Closed-walk bounds for the Γ-matrix Kitaev model on the checkerboard lattice, K = (3, 1)

Eight-level systems, each with seven anticommuting Hermitian matrices Γ that square to 1, sit on the infinite checkerboard lattice (a square lattice with both diagonals in every other square). Its 2D cell has two sites (A1, A2), and A2(1,0) is A2 shifted by (1,0) cells. Each cell's six bonds form two symmetry classes:
class 1, K₁ = 3: A1–A2, A1–A2(1,0), A1–A2(0,1), A1–A2(1,1) (making a connected net)
class 2, K₂ = 1: A1–A1(0,1), A2–A2(1,0) (making chains)
A site uses a different Γ for each of its bonds in H = Σ K ΓᵢΓⱼ. Bound the ground-state energy per site, e, without assuming a flux sector.

Bounds are rounded outwards (lower ones down, upper ones up). Gaps come from the printed bounds.

Kitaev's mapping turns H into free Majorana fermions with conserved bond signs uᵢⱼ = −uⱼᵢ = ±1. For the best signs, e = −⟨|ε|⟩/2, averaged over the eigenvalues ε of Mᵢⱼ = iKuᵢⱼ. Row sums show |ε| ≤ 14. The moments μₙ = ⟨εⁿ⟩ count closed walks, and odd loops cancel against their reverses. Let w₁, w₂, w₃ be the mean product of iu around these loops, from −1 (π flux) to 1:
w₁: A1–A2(0,1)–A1(0,1)–A2(1,1), one square a cell
w₂: A1–A2(1,0)–A1(1,0)–A2(1,1), one square a cell
w₃: A1–A1(0,1)–A2(0,1)–A2(1,1), two squares a cell
With ΣK² = 38 at A1,
  μ₂ = 38
  μ₄ = 2562 + 324w₁ + 324w₂ + 72w₃
  μ₆ = 204896 + 55404w₁ + 56376w₂ + 12312w₃ + 32076v
where −1 ≤ v ≤ 1 averages the 34 further loops a cell that 6 steps can trace.

Cauchy–Schwarz gives e ≥ −√μ₂/2 ≥ −3.0823. An even polynomial that touches t = |ε| from above at 5 and 9 uses more:
  488025 + 35671t² − 257t⁴ + t⁶ − 246960t = (t − 5)²(t − 9)²(241 + 28t + t²) ≥ 0.
Averaging gives 246960⟨|ε|⟩ ≤ 1389985 − 27864w₁ − 26892w₂ − 6192w₃ + 32076v, which is at most 1483009, at w₁ = −1, w₂ = −1, w₃ = −1 and v = 1. So e ≥ −1483009/493920 > −3.0026.

For a trial sector, take u = 1 along each bond as listed, but −1 on A1–A2(1,1), repeated in every cell. Then w₁ = −1, w₂ = −1 and w₃ = 1, and this sector has μ₄ = 1986 and μ₆ = 131672. Hölder's inequality gives e ≤ −√(μ₂³/μ₄)/2 ≤ −2.6281, and polynomials under |ε| of degree 8 and 60 give −2.8796 and −2.9455. An uncertified band sum is −2.9456.

Any even polynomial above |ε| on [0, 14] bounds e from below once every loop is given its worst flux. A linear program picks one of each degree, and Sturm's theorem checks it. The last two columns describe the uncertified optimum, and like the gap they use the loop relations.
degree | loop types | e ≥ | with loop relations | relative gap to −2.9455 | touches at t | w₁, w₂, w₃
2 | 0 | −3.0823 | −3.0823 | 4.6% | 6.2 | –
4 | 3 | −3.0415 | −3.0415 | 3.3% | 6.0, 14.0 | −1, −1, −1
6 | 11 | −3.0016 | −2.9711 | 0.87% | 4.7, 8.1 | −1, −1, −0.45
8 | 68 | −3.0016 | −2.9661 | 0.70% | 4.4, 7.7, 14.0 | −1, −1, −0.66
The 1084 loop relations at degree 8 are among the linear inequalities that follow when two loops' signs fix that of a third.

The best lower bound is the table's entry for degree 8 with loop relations, from a separate polynomial that isn't printed. So −2.9661 ≤ e ≤ −2.9455. At degree 8 with the loop relations, w₁ ≥ −0.78 would force e ≥ −2.9446, so over 89% of those squares have π flux; and w₂ ≥ −0.78 would force e ≥ −2.9454, so over 89% of those squares have π flux. The 0.0206 between the bounds is too wide for this energy argument to fix the sign of w₃.